Cutting a C₂₄H₁₆ hydrocarbon with five hexagons into fragments: lower bounds in the Hubbard model

The molecule is C₂₄H₁₆, with the SMILES C=C1C=CC(=C2C=CC=C3C2=CC2=CC=CC4=CC=CC3=C42)C=C1. Its 24 carbons, numbered in that order, have one π orbital each, and the 28 bonds are 1–2–…–22, 23–24, 2–24, 5–23, 6–11, 10–21, 13–22 and 17–22. The Hamiltonian is H = −t Σ hᵢⱼ + U Σ nᵢ↑nᵢ↓, where hᵢⱼ = Σσ (c†ᵢσ cⱼσ + h.c.) hops along a bond. Here t = 1 and U = 6, so energies are in units of t.

We bound E₀, the lowest energy of this finite lattice model with 24 π electrons, using interacting pieces of at most six atoms.

Bounds are rounded outwards (lower ones down, upper ones up, after a tiny safety margin that can shift even round values). Gaps and percentages come from the printed numbers.

From above, the best determinant found, which breaks spin symmetry with |n↑ − n↓| up to 0.95, gives −8.977 and a matrix-product state of bond dimension 300 gives E₀ ≤ −11.279, with a hopping energy of −20.9. For a lower bound, put xᵢ = nᵢ − 1 and qᵢ = xᵢ²/2. Since Σxᵢ = 0, the on-site terms equal 6Σqᵢ. If H is cut into pieces, E₀ is at least the sum of their lowest eigenvalues, each taken over all electron numbers N and spins S (Anderson's bound).

Start with the bonds. Each term is shared equally among those of the 28 pieces that contain it. Like pieces share a row.

piece | how many | N, S | energy ≥
−h₁₂ + 6q₁ + 2q₂ | 1 | 2, 0 | −0.8285
−h₂₃ + 2q₂ + 3q₃ | 12 | 2, 0 | −1.1085
−h₃₄ + 3(q₃ + q₄) | 8 | 2, 0 | −1.0001
−h₅₆ + 2(q₅ + q₆) | 7 | 2, 0 | −1.2361

So E₀ ≥ −0.8285 − 12×1.1085 − 8×1.0001 − 7×1.2361 = −30.7840. The pieces' ground states disagree: ⟨q₂⟩ is 0.073 in {1, 2} but 0.117 in {2, 24} (the symmetry-averaged trial state has 0.077). Moving a little of a term to the piece where it contributes the higher energy raises the sum.

The next table tunes the shares, then adds a free-electron piece that spans the whole graph (its minimum is −Σ|one-electron levels|), and then lets overlapping pieces trade terms Sᵢ·Sⱼ, xᵢxⱼ and longer hops that cancel in the sum. A piece that lies inside a larger one is dropped. A linking piece is a bond that those rings miss, with its neighbours if that makes at most six.

pieces | how many | atoms in each | equal | tuned | free piece | trades | gap/hopping energy | seconds
bonds | 28 | 2 | −30.79 | −30.58 | −25.13 | −25.13 | 66% | 8.6
stars (an atom and its neighbours) | 23 | 3–4 | −17.54 | −14.40 | −14.40 | −14.22 | 14% | 11
connected triples | 41 | 3 | −19.62 | −17.14 | −17.14 | −17.06 | 28% | 20
hexagons with linking pieces | 7 | 4–6 | −15.19 | −14.15 | −14.15 | −14.01 | 13% | 27
connected sets of four | 69 | 4 | −19.12 | −13.90 | −13.90 | −13.47 | 10% | 140
bonds with all their neighbours | 27 | 4–6 | −16.77 | −13.27 | −13.27 | −12.89 | 7.7% | 110

For the bonds with all their neighbours, the three steps remove 64%, 0% and 7% of the equal shares' gap. The connected sets of four end above the hexagons with linking pieces, although the latter have up to six atoms.

Here is a whole certificate on the hexagons with linking pieces, with the shares from the column “tuned” rounded. A piece's slack is its mean in the trial state less its bound.

piece | copies | N, S | energy ≥ | slack
−h₁₂ − 0.5(h₂₃ + h₂,₂₄) + 6q₁ + 5.8q₂ | 1 | tie, 3 to 5 electrons | −0.906 | 0.074
−0.5(h₂₃ + h₂,₂₄) − (h₃₄ + h₂₃,₂₄) − 0.7(h₄₅ + h₅,₂₃) + 0.2q₂ + 6(q₃ + q₂₄) + 5.9(q₄ + q₂₃) + 1.8q₅ | 1 | 6, 0 | −2.048 | 0.223
−0.3(h₄₅ + h₅,₂₃) − h₅₆ − 0.6h₆₇ − 0.9h₆,₁₁ + 0.1(q₄ + q₂₃) + 4.2q₅ + 6.3q₆ + 0.2q₇ + 1.6q₁₁ | 1 | 6, 0 | −1.532 | 0.385
−0.4h₆₇ − 0.1h₆,₁₁ − (h₇₈ + h₈₉ + h₉,₁₀) − 0.3h₁₀,₁₁ − 0.3q₆ + 5.8q₇ + 6(q₈ + q₉) + 2.3q₁₀ + q₁₁ | 1 | 5, 1/2 or 7, 1/2 | −1.922 | 0.285
−0.7h₁₀,₁₁ − (h₁₀,₂₁ + h₁₁,₁₂ + h₁₂,₁₃) − 0.4h₁₃,₂₂ − 0.6h₂₁,₂₂ + 3.7q₁₀ + 3.4q₁₁ + 6q₁₂ + 2.9q₁₃ + 3.9q₂₁ + 2.1q₂₂ | 1 | 6, 0 | −2.616 | 0.983
−(h₁₃,₁₄ + h₁₄,₁₅ + h₁₅,₁₆ + h₁₆,₁₇) − 0.6(h₁₃,₂₂ + h₁₇,₂₂) + 3.1(q₁₃ + q₁₇) + 6(q₁₄ + q₁₅ + q₁₆) + 2.4q₂₂ | 1 | 6, 0 | −2.662 | 0.525
−(h₁₇,₁₈ + h₁₈,₁₉ + h₁₉,₂₀ + h₂₀,₂₁) − 0.4(h₁₇,₂₂ + h₂₁,₂₂) + 2.9q₁₇ + 6(q₁₈ + q₁₉ + q₂₀) + 2.1q₂₁ + 1.5q₂₂ | 1 | 6, 0 | −2.494 | 0.425

So E₀ ≥ −0.906 − 2.048 − 1.532 − 1.922 − 2.616 − 2.662 − 2.494 = −14.180. The slacks add up to 2.900, which is this certificate's gap up to rounding, and 34% of that lies in the piece on {10, 11, 12, 13, 21, 22}. The best entry in the table of all the cuts gives −12.89 ≤ E₀ ≤ −11.279.